Closed-form bounds for benzo[b]chrysene in the Hubbard model

The molecule is C₂₂H₁₄, with the SMILES c1ccc2cc3c(ccc4c5ccccc5ccc34)cc2c1. Its 22 carbons, numbered in that order, have one π orbital each, and the 26 bonds are 1–2–…–19, 20–21–22, 1–22, 4–21, 6–19, 7–20, 10–19 and 11–16. The Hamiltonian is H = −t Σ hᵢⱼ + U Σ nᵢ↑nᵢ↓, where hᵢⱼ = Σσ (c†ᵢσ cⱼσ + h.c.) hops along a bond. Here t = 1 and U = 2, so energies are in units of t.

We bracket E₀, the lowest energy of this finite lattice model with 22 π electrons, from the bond graph and its spectrum. Working figures are rounded, while bounds come from interval arithmetic.

Bounds are rounded outwards (lower ones down, upper ones up), and working figures to the nearest. Gaps and percentages come from the printed bounds.

The graph is bipartite, with the 11 atoms 1, 3, 5, 7, 9, 11, 13, 15, 17, 19 and 21 on one sublattice and 11 on the other, so by Lieb's theorem the ground state has spin 0. Its adjacency matrix A has no zero eigenvalues, and the eigenvalues are ±x, where y = x² solves y¹¹ − 26y¹⁰ + 287y⁹ − … − 121 = 0. So x = 2.525067, 2.289955, 1.968607, 1.592402, 1.495587, 1.357875, 1.162639, 1.095007, 0.823052, 0.704514 and 0.404791. Dropping the repulsion gives E₀ ≥ −2Σx ≥ −30.839.

Langer and Mattis's bound splits H − 11 by spin, into two copies of Tσ + 0.5Σsᵢ(nᵢσ − ½), where Tσ is one spin's hopping and sᵢ = 2nᵢ,−σ − 1 = ±1 is conserved. With s the diagonal matrix of those signs, each is at least −½tr√(A² + 0.25 − 0.5(As + sA)). Changing sign on one sublattice reverses only the last term, so by concavity it can be dropped:
E₀ ≥ 11 − tr√(A² + 0.25) ≈ 11 − 2(2.5741 + 2.3439 + 2.0311 + 1.6691 + 1.5770 + 1.4470 + 1.2656 + 1.2038 + 0.9630 + 0.8639 + 0.6433) = −22.1636, and the certified bound is E₀ ≥ −22.164.

Counting closed walks avoids the eigenvalues. From tr A² = 52, Jensen's inequality gives E₀ ≥ 11 − 22√(26/11 + 0.25) ≥ −24.567. The graph has 26 bonds, 38 two-bond paths, 56 three-bond paths, eight three-armed stars and five 6-cycles, so tr A⁴ = 2×26 + 4×38 = 204 and tr A⁶ = 2×26 + 12×38 + 6×56 + 12×8 + 12×5 = 1000. The Gauss rule with these moments of y = x² has nodes at the roots of 223y² − 1424y + 1298, 1.1015 and 5.2841, with weights 15.3615 and 6.6385. It can only overestimate √(y + 0.25), whose fourth derivative is negative, so E₀ ≥ −22.476, which recovers 87% of the 2.403 that Jensen lost.

From above, the free determinant has double occupancy 1/4 on each atom, so E₀ ≤ 11 − 2Σx ≤ −19.838.

The free determinant Φ can also be mixed with Σ(nᵢ↑ − ½)(nᵢ↓ − ½)Φ. Φ's bond orders pᵢⱼ = (sign A)ᵢⱼ run from 0.460 on 6–19 to 0.764 on 8–9. Before rounding, they have Σp⁴ = 3.773 over all pairs and Σp³ = 5.794 over bonds. By Wick's theorem the new state has norm² v = (22 + 2×3.773)/16 = 1.847, and lies (30.839 + 2×5.794)/(4v) = 5.743 above Φ. This two-state mixture has about −19.839 + 2.8715 − √(2.8715² + 4v), and gives E₀ ≤ −20.921.

With the two-state mixture, −22.164 ≤ E₀ ≤ −20.921, a gap of 5.9% of that state's binding energy from separate atoms. Redoing the closed-form constructions at other U gives:

U | E₀ ≥ | ≤ free determinant | ≤ two-state mixture | gap to the best of these
0.25 | −29.504 | −29.463 | −29.484 | 0.068%
0.5 | −28.248 | −28.088 | −28.168 | 0.28%
1 | −25.961 | −25.338 | −25.644 | 1.2%
3 | −19.181 | −14.338 | −16.453 | 17%
4 | −16.805 | −8.838 | −12.114 | 39%